The size of the ground state of a spiked oscillator, from energies alone

In the continuum in three dimensions, H = −∇² + V(r) (ħ = 1, mass ½), with V(r) = r² + 10/r^(3/2). Without its wavefunction, bound the ground state's kinetic energy ⟨T⟩, ⟨r²⟩, ⟨1/r⟩, the probability P of r < 2.5, and the polarizability α, defined by the second-order shift −½αF² under a potential Fz. Each gap is relative to the middle of its interval.

Bounds are rounded outwards (lower ones down, upper ones up), and the least transition energy Δ is rounded down. Gaps and other percentages come from the printed numbers.

Validated node counts give 9.324173 < E < 9.324174 for the ground state, and put the lowest p level above 9.940342. So every dipole transition costs at least Δ = 0.616168. The Thomas–Reiche–Kuhn sum Σ(Eₙ − E)|⟨n|z|0⟩|² = 1 then gives ⟨r²⟩ ≤ 3/Δ ≤ 4.8689 and ⟨T⟩ ≥ 3Δ/4 ≥ 0.46212 (Bertlmann–Martin).

For any f, the ground-state energy E(δ) of H + δf is concave in δ, with slope ⟨f⟩ at 0. So ⟨f⟩ lies between (E(δ) − E)/δ and (E − E(−δ))/δ, which need only lower bounds on E(±δ) and the upper bound on E. A numerical wavefunction was used to choose the size of δ, but any δ gives valid bounds.

For f = T, which changes the mass:
δ | E(δ) above | lower | E(−δ) above | upper | gap
0.1 | 9.42303 | 0.988 | 9.22063 | 1.036 | 4.7%
0.02 | 9.344297 | 1.0061 | 9.303862 | 1.0156 | 0.94%
0.004 | 9.328212 | 1.0095 | 9.320125 | 1.0123 | 0.28%

For f = r²:
δ | E(δ) above | lower | E(−δ) above | upper | gap
0.02 | 9.406528 | 4.117 | 9.240900 | 4.164 | 1.1%
0.004 | 9.340716 | 4.135 | 9.307592 | 4.146 | 0.27%
0.0008 | 9.327484 | 4.1375 | 9.320859 | 4.1438 | 0.15%

For f = 1/r:
δ | E(δ) above | lower | E(−δ) above | upper | gap
0.2 | 9.433238 | 0.5453 | 9.214620 | 0.5478 | 0.46%
0.04 | 9.346024 | 0.54625 | 9.302301 | 0.54683 | 0.11%
0.008 | 9.328544 | 0.54625 | 9.319800 | 0.54675 | 0.091%

For P, f is 1 inside r = 2.5 and 0 outside:
δ | E(δ) above | lower | E(−δ) above | upper | gap
0.2 | 9.493338 | 0.8458 | 9.153294 | 0.8544 | 1.0%
0.04 | 9.358147 | 0.8493 | 9.290130 | 0.8511 | 0.21%
0.008 | 9.330973 | 0.84987 | 9.317369 | 0.85063 | 0.089%

From ⟨T⟩ ≤ 1.0123, Heisenberg's inequality gives ⟨r²⟩ ≥ 2.25/⟨T⟩ ≥ 2.2226, and its Coulomb version gives ⟨1/r⟩ ≤ √⟨T⟩ ≤ 1.0062. The first is exact for a Gaussian and the second for an exponential. At the uncertified true values, ⟨T⟩ ≈ 1.0108, ⟨r²⟩ ≈ 4.1405 and ⟨1/r⟩ ≈ 0.54654, these two inequalities miss by 46% and 84%, while the sum rule misses ⟨r²⟩ by 18% and ⟨T⟩ by 54%.

Altogether 4.1375 ≤ ⟨r²⟩ ≤ 4.1438. Since α = 2Σ|⟨n|z|0⟩|²/(Eₙ − E), Cauchy–Schwarz with the sum rule gives α ≥ ⟨r²⟩²/4.5 ≥ 3.80 (Kirkwood), and replacing each denominator by Δ gives α ≤ 2⟨r²⟩/(3Δ) ≤ 4.49.

The same steps for other parameters, each with its own small δ:
- V = r² + 0.1/r^(3/2) has Δ = 1.9337 and 1.450 ≤ ⟨T⟩ ≤ 1.454, so 1.547 ≤ ⟨r²⟩ ≤ 1.552, which miss the uncertified 1.5510 by 0.26% and 0.064%. Concavity gives ⟨r²⟩ ≥ 1.549, so 0.533 ≤ α ≤ 0.536.
- V = r² + 1/r^(3/2) has Δ = 1.5149 and 1.136 ≤ ⟨T⟩ ≤ 1.226, so 1.835 ≤ ⟨r²⟩ ≤ 1.981, which miss the uncertified 1.9500 by 5.9% and 1.6%. Concavity gives ⟨r²⟩ ≥ 1.947, so 0.842 ≤ α ≤ 0.872.
- V = r² + 100/r^(3/2) has Δ = 0.17075 and 0.1280 ≤ ⟨T⟩ ≤ 0.9559, so 2.353 ≤ ⟨r²⟩ ≤ 17.57, which miss the uncertified 12.735 by 82% and 38%. Concavity gives ⟨r²⟩ ≥ 12.73, so 36.0 ≤ α ≤ 68.6.